A Delsarte–Yudin test of the axes through a regular simplex with 17 vertices as a ground state of exp(−2r²) on ℝP¹⁵

N = 17 undirected axes in ℝ¹⁶ act as classical particles. Two at an angle θ have the distance r = sin θ. The energy E sums exp(−2r²) over all 136 pairs, and E₀ is its minimum. The candidate is the axes through the vectors in ℝ¹⁷ with 1 entry 16 and 16 entries −1, normalized, in the hyperplane of zero sum.

Bounds are rounded outwards (lower ones down, upper ones up).

Each has squared length 272. Moving j of the positive entries, in C(1, j) C(16, j) ways, lowers the dot product by 289j, so the inner product of the unit vectors is 1 − (17/16)j. For axes these inner products are squared.

With t = cos²θ, a pair has f(t) = exp(2t − 2). The zonal polynomials of ℝP¹⁵ are P₁ = (16t − 1)/15, P₂ = (120t² − 36t + 1)/85, P₃ = (704t³ − 440t² + 60t − 1)/323, … Decimals are calculated from unrounded values, and then rounded.
t | partners n | f | P₁ | P₂ | P₃
1/256 | 16 | 0.13639673 | −1/16 | 83/8192 | −0.0023910
So E/N = ½ Σ n f = 1.0911738. The candidate's structure factors S_k = 1 + Σ n P_k are S₁ = 0, S₂ = 595/512, S₃ = 299387/311296, so it's a 1-design. Any configuration's S_k are sums of squares, and for h = Σ c_k P_k,
2E/N = 17c₀ − h(1) + Σ n (f − h) + Σ_(k≥1) c_k S_k.
A bound needs h ≤ f and c₁, c₂, … ≥ 0.

Equality needs h to touch f at the candidate's value of t, tangentially. That takes degree 1, which the design's strength covers. At t = 1/256, f = 0.13639673 and f′ = 0.27279346, so the tangent is h = 0.15238072 + 0.25574387 P₁. The slack f − h = (t − 1/256)² f⁽²⁾(ξ)/2 is nonnegative, like every derivative of f.

Hence E₀/N ≥ (17c₀ − h(1))/2 ≈ (17 × 0.15238072 − 0.40812459)/2. Both slack sums vanish exactly on the candidate, so it is a ground state, and 1.091173 ≤ E₀/N ≤ 1.091174. Newton's products have no negative coefficient on P₁, P₂, …, so the proof works for every f with nonnegative derivatives: the candidate is universally optimal in Cohn and Kumar's sense.